Delsarte–Yudin and Cohn–Woo three-point bounds for 24 particles on the sphere S¹⁴ with the Riesz repulsion 1/r⁶

N = 24 classical particles lie on the unit sphere in ℝ¹⁵, and r is the chord between two. The energy E sums 1/r⁶ over all 276 pairs, and E₀ is its minimum.

Bounds are rounded outwards (lower ones down, upper ones up). The percentages that pairs and triples leave or close come from the printed bounds.

With t = x·y = 1 − r²/2, a pair has f(t) = 1/(2 − 2t)³. The zonal polynomials of S¹⁴ are P₁ = t, P₂ = (15t² − 1)/14, P₃ = (17t³ − 3t)/14, P₄ = (323t⁴ − 102t² + 3)/224, … By the addition theorem, each structure factor S_k = 1 + (1/12) Σ_pairs P_k(t) is a sum of squares. For h = Σ c_k P_k,
E = 288 c₀ − 12 h(1) + Σ_pairs (f − h) + 12 Σ_(k≥1) c_k S_k,
so E₀ ≥ 288 c₀ − 12 h(1) if h ≤ f and c₁, c₂, … ≥ 0.

Where should h touch f? The uniform moments are ⟨t^j⟩ = 0, 1/15, 0, … If S₁ to S_m vanished, a particle's 23 partners would have Σ t^j = 24⟨t^j⟩ − 1 = −1, 3/5, −1, … up to j = m. Rule m, the Gauss or Radau quadrature for these sums, puts w partners at each root t of a polynomial. As f's derivatives are nonnegative, its Hermite interpolant there is an h ≤ f. Each has c_k ≥ 0, and proves E₀ ≥ 12 Σ w f. The last column is the rule's own 1 + Σ w P_(m+1)(t), which no real configuration can make negative. All entries are calculated from the unrounded t and w.
m | polynomial | t (w) | f(t) | lower bound | S_(m+1)
1 | 23t + 1 | −1/23 (23) | 0.1100 | 30.36 | −0.60
2 | (t + 1)(55t + 1) | −1 (0.59), −0.018 (22.41) | 0.01563, 0.1184 | 31.953 | 0.49
At m = 3, 20t² + 35t + 1 has a root outside (−1, 1). Rule 2 has S₄ = 1.9, S₅ = 0.38, S₆ = 1.5, S₇ = 0.42, S₈ = 1.6, and nothing negative up to k = 14, so by duality those degrees add nothing.

For an explicit h of degree 2, round the nodes to −1, 0, 0 (doubled where h is tangent). Calculated unrounded and shown to 5 decimals, f's divided differences are
order 0: 0.01563, 0.125, 0.125
order 1: 0.10938, 0.375
order 2: 0.26563
h = 0.01563 + 0.10938(t + 1) + 0.26563(t + 1)t
= 0.125 + 0.375t + 0.26563t²
= 0.14271 + 0.375 P₁ + 0.24792 P₂.
Here f − h = (t + 1)t² f⁽³⁾(ξ)/6 ≥ 0, h(1) = 0.76563 and E₀ ≥ 31.91.

Could real particles follow rule 2? Call its shells A, B. The polynomials ℓ_a = Σ ℓ_ak P_k that are 1 on shell a and 0 on the others are −0.0185 − 1.0185 P₁, 1.0185 + 1.0185 P₁. Sums of their products would be uniform averages, so a pair in shell c, at t, would carry 24 Σ ℓ_ak ℓ_bk P_k(t)/n_k − ℓ_a(1)δ_bc − ℓ_b(1)δ_ac triangles with the other sides a and b, where n_k = 1, 15 counts harmonics. The table uses the unrounded t and ℓ.
ab on c | Gram determinant | count
AA on A | −4 | 0.422
AB on A | −1.037 | −0.83
BB on A | −0.001 | 23.237
AA on B | −1.037 | −0.022
AB on B | −0.001 | 0.615
BB on B | 0.999 | 20.793
The count is negative for AB on A and AA on B. The count is positive, although a negative determinant forbids the triangle, for AA on A, BB on A and AB on B.

For three distinct particles x, y, z let u = x·y, v = x·z, p = y·z − uv and q = (1 − u²)(1 − v²). The zonal polynomials of the azimuths about x become Q₀ = 1, Q₁ = p, Q₂ = (14p² − q)/13, Q₃ = (16p³ − 3pq)/13, Q₄ = (96p⁴ − 32p²q + q²)/65, Q₅ = (24p⁵ − 12p³q + pq²)/13, … Averaged over triples, M_k[i, j] = 22⟨u^i v^j Q_k⟩ + ⟨u^(i+j) (1 − u²)^k⟩ is positive semidefinite, by the same addition theorem, and the Gram determinant requires q ≥ p². A semidefinite program adds this up to total degree D, and interval arithmetic verifies its bound.
D | moments | nearest shells t (w) with w > 0.06, uncertified | lower bound | seconds
4 | 10 | −1 (0.6), −0.26 (0.3), −0.02 (22.1) | 32.032 | 0.06
6 | 22 | −0.95 (0.7), −0.04 (8.2), −0.0002 (14.1) | 32.134 | 0.2
8 | 40 | −1 (0.1), −0.93 (0.6), −0.41 (0.2), −0.01 (22.1), 0.17 (0.1) | 32.252 | 0.3
10 | 66 | −1 (0.1), −0.94 (0.6), −0.06 (7.5), 0.01 (14.8) | 32.285 | 1.5
12 | 101 | −0.96 (0.6), −0.13 (1.2), −0.02 (15.7), 0.03 (5.4) | 32.291 | 4.2
14 | 146 | −0.96 (0.6), −0.06 (7.2), 0.01 (15.2) | 32.292 | 5.2

The best of 1000 numerical descents has, numerically, 2 kinds of site (16 + 8). Its pairs lie at t = −1 (×8), −1/7 (×28), 0 (×240), where f = 0.01563, 0.08374, 0.1250. Its verified energy gives 32.292 ≤ E₀ ≤ 32.470. Random positions average 61.67, so the correlation energy (the amount that the upper bound saves) is 29.20. Pairs alone leave 1.8% of the correlation energy. Triples close 15.3% of that at D = 4, 35.0% at D = 6, 57.8% at D = 8, 64.2% at D = 10, 65.4% at D = 12 and 65.6% at D = 14, leaving 0.61%.

At D = 8 the gain over pairs (uncertified) falls to 13% without M₁ and 18% without M₂. It stays above 95% without any one of q ≥ p², M₀, M₃ and M₄. At D = 14, S₁ to S₄ are 0.0081, 0.046, 0.50, 1.8 in the relaxed optimum and 0, 0.12, 0.40, 1.9 in the trial. On the trial, the certificate's slack comes from M₂ (95%) and smaller terms (5%). No pair's slack can exceed the gap, so interval bounds on it show that a ground state has every r ≥ 0.71.